Handy–Bessis bounds for the potential 10/r⁶ − 1/r⁵ + 2r² + 0.5r³ (three dimensions, ℓ = 0)

A particle in three dimensions has H = p² + V(r), with V = 10/r⁶ − 1/r⁵ + 2r² + 0.5r³ and ħ = 2m = 1. Its angular momentum is ℓ = 0. Bound the lowest level of this sector, E₀.

Bounds, including derived ones, are rounded outwards (lower ones down, upper ones up). Widths and widening factors come from the printed numbers.

The reduced radial function u obeys −u″ + Uu = Eu, with U = V, and vanishes at the origin faster than any power. The lowest state has no node, so μₜ = ∫rᵗu dr are the moments of a positive measure. For a test function h, (H − E)h = R with
  R = −h″ + (0.5r³ + 2r² − r⁻⁵ + 10r⁻⁶ − E)h.
At E = E₀, ∫Ru dr = 0. Taking h = rᵗ for any integer t gives
  0.5μₜ₊₃ + 2μₜ₊₂ − Eμₜ − t(t − 1)μₜ₋₂ − μₜ₋₅ + 10μₜ₋₆ = 0
With μ₀ = 1, in terms of E, μ₁, μ₋₁, μ₂, μ₋₂, μ₃, μ₋₃, μ₄ and μ₋₄,
  μ₋₆ = 0.1E + 0.01Eμ₁ − 0.2μ₂ − 0.07μ₃ − 0.005μ₄ + 0.01μ₋₄
  μ₋₇ = (20E − 400μ₁ + 2Eμ₁ + 200Eμ₋₁ − 140μ₂ − 14μ₃ + 400μ₋₃ − μ₄ + 2μ₋₄)/2000
  μ₋₅ = 0.1Eμ₁ − 0.2μ₃ − 0.05μ₄ + 0.1μ₋₄
  μ₋₈ = (−4000 + 20E − 1400μ₁ + 2Eμ₁ + 200Eμ₋₁ − 140μ₂ + 2000Eμ₋₂ − 14μ₃ + 400μ₋₃ − μ₄ + 12002μ₋₄)/20000

Their Hankel matrix must be positive, also when weighted by r. Where that fails, some h has R > 0, which the integral above forbids at E₀. At E = 9.4,
  h = r³ − 30r + 88.7 − 80.5r⁻¹ + 24r⁻²
  h″ = 6r − 161r⁻³ + 144r⁻⁴
  R = 0.5r⁶ + 2r⁵ − 15r⁴ − 25.05r³ + 137.15r² + 127r − 785.78 + 756.7r⁻¹ − 226.6r⁻² + 171r⁻³ − 114r⁻⁴ − 388.7r⁻⁵ + 967.5r⁻⁶ − 829r⁻⁷ + 240r⁻⁸
R is positive for r > 0, with minimum 0.12 at r ≈ 1.46. As h > 0 too, the local energy E + R/h exceeds E, and E₀ > 9.4 (Barta).
At E = 13,
  h = r⁴ − 10r³ + 38.8r² − 72.3r + 65.365 − 25.67r⁻¹ + 1.6r⁻² + r⁻³
  h″ = 12r² − 60r + 77.6 − 51.34r⁻³ + 9.6r⁻⁴ + 12r⁻⁵
  R = 0.5r⁷ − 3r⁶ − 0.6r⁵ + 28.45r⁴ + 18.0825r³ − 398.505r² + 949.36r − 923.645 + 334.71r⁻¹ − 0.8r⁻² − 100.46r⁻³ + 450.7r⁻⁴ − 800.365r⁻⁵ + 679.32r⁻⁶ − 258.3r⁻⁷ + 15r⁻⁸ + 10r⁻⁹
R is positive for r > 0, with minimum 0.022 at r ≈ 1.13. Here h changes sign at r ≈ 0.814 and 2.54. Kept only where h < 0, so that hR < 0, the test function is a trial state of energy below E, so E₀ < 13.
The table has the best bounds found as more moments are used, each with an exactly checked h. Diagonalization guides the search for E. The interval's width is relative to the first excitation energy in this sector, E₁ − E₀ ≈ 9.19.

moments | matrix size | E₀ | width | seconds
r⁻⁶ to r⁴ | 6 | ≥ 6.2 | — | 0.03
r⁻⁷ to r⁵ | 7 | ≥ 6.2 | — | 0.04
r⁻⁸ to r⁶ | 8 | ≥ 10.0 | — | 0.05
r⁻⁹ to r⁷ | 9 | [10.1, 12.4] | 0.25 | 0.07
r⁻¹¹ to r⁹ | 11 | [11.40, 11.65] | 0.027 | 0.1
r⁻¹³ to r¹¹ | 13 | [11.479, 11.509] | 0.0033 | 0.2
r⁻¹⁵ to r¹³ | 15 | [11.4833, 11.4854] | 2.3×10⁻⁴ | 0.2
r⁻¹⁷ to r¹⁵ | 17 | [11.48445, 11.484685] | 2.6×10⁻⁵ | 0.4
r⁻²¹ to r¹⁹ | 21 | [11.48464707, 11.4846486] | 1.7×10⁻⁷ | 0.7

With moments from r⁻¹¹ to r⁹: leaving out the matrix weighted by r widens the interval to [9.6, 12.5], by a factor of 12.

Let E* be the lowest level for ℓ = 1. With test functions h,
  R = −h″ + (0.5r³ + 2r² + 2r⁻² − r⁻⁵ + 10r⁻⁶ − E)h
  0.5μₜ₊₃ + 2μₜ₊₂ − Eμₜ − (t + 1)(t − 2)μₜ₋₂ − μₜ₋₅ + 10μₜ₋₆ = 0
  μ₋₆ = 0.1E + 0.01Eμ₁ − 0.02μ₋₁ − 0.2μ₂ − 0.2μ₋₂ − 0.07μ₃ − 0.005μ₄ + 0.01μ₋₄
  μ₋₇ = (20E − 400μ₁ + 2Eμ₁ − 4μ₋₁ + 200Eμ₋₁ − 140μ₂ − 40μ₋₂ − 14μ₃ − μ₄ + 2μ₋₄)/2000
  μ₋₅ = 0.1Eμ₁ − 0.2μ₋₁ − 0.2μ₃ − 0.05μ₄ + 0.1μ₋₄
At E = 10.4,
  h = r³ − 30r + 89.54 − 83.6r⁻¹ + 26r⁻²
  h″ = 6r − 167.2r⁻³ + 156r⁻⁴
  R = 0.5r⁶ + 2r⁵ − 15r⁴ − 25.63r³ + 137.28r² + 153.8r − 879.216 + 809.44r⁻¹ − 92.32r⁻² + 10r⁻³ − 74r⁻⁴ − 389.54r⁻⁵ + 979r⁻⁶ − 862r⁻⁷ + 260r⁻⁸
R is positive for r > 0, with minimum 0.094 at r ≈ 1.50. Also h > 0, so E* > 10.4.
At E = 14,
  h = r⁴ − 11r³ + 45.7r² − 88.4r + 79.44 − 28.04r⁻¹ − r⁻² + 2r⁻³
  h″ = 12r² − 66r + 91.4 − 56.08r⁻³ − 6r⁻⁴ + 24r⁻⁵
  R = 0.5r⁷ − 3.5r⁶ + 0.85r⁵ + 33.2r⁴ + 16.92r³ − 504.94r² + 1225.02r − 1113.16 + 218.76r⁻¹ + 193.88r⁻² − 183.7r⁻³ + 549.4r⁻⁴ − 983.44r⁻⁵ + 822.44r⁻⁶ − 279.4r⁻⁷ − 12r⁻⁸ + 20r⁻⁹
R is positive for r > 0, with minimum 0.018 at r ≈ 2.04. Here h changes sign at r ≈ 0.829 and 2.49, so E* < 14.
Moments from r⁻²¹ to r¹⁹ put E* in [12.4298460, 12.4298479], and E* − E₀ in [0.94519740, 0.94520083].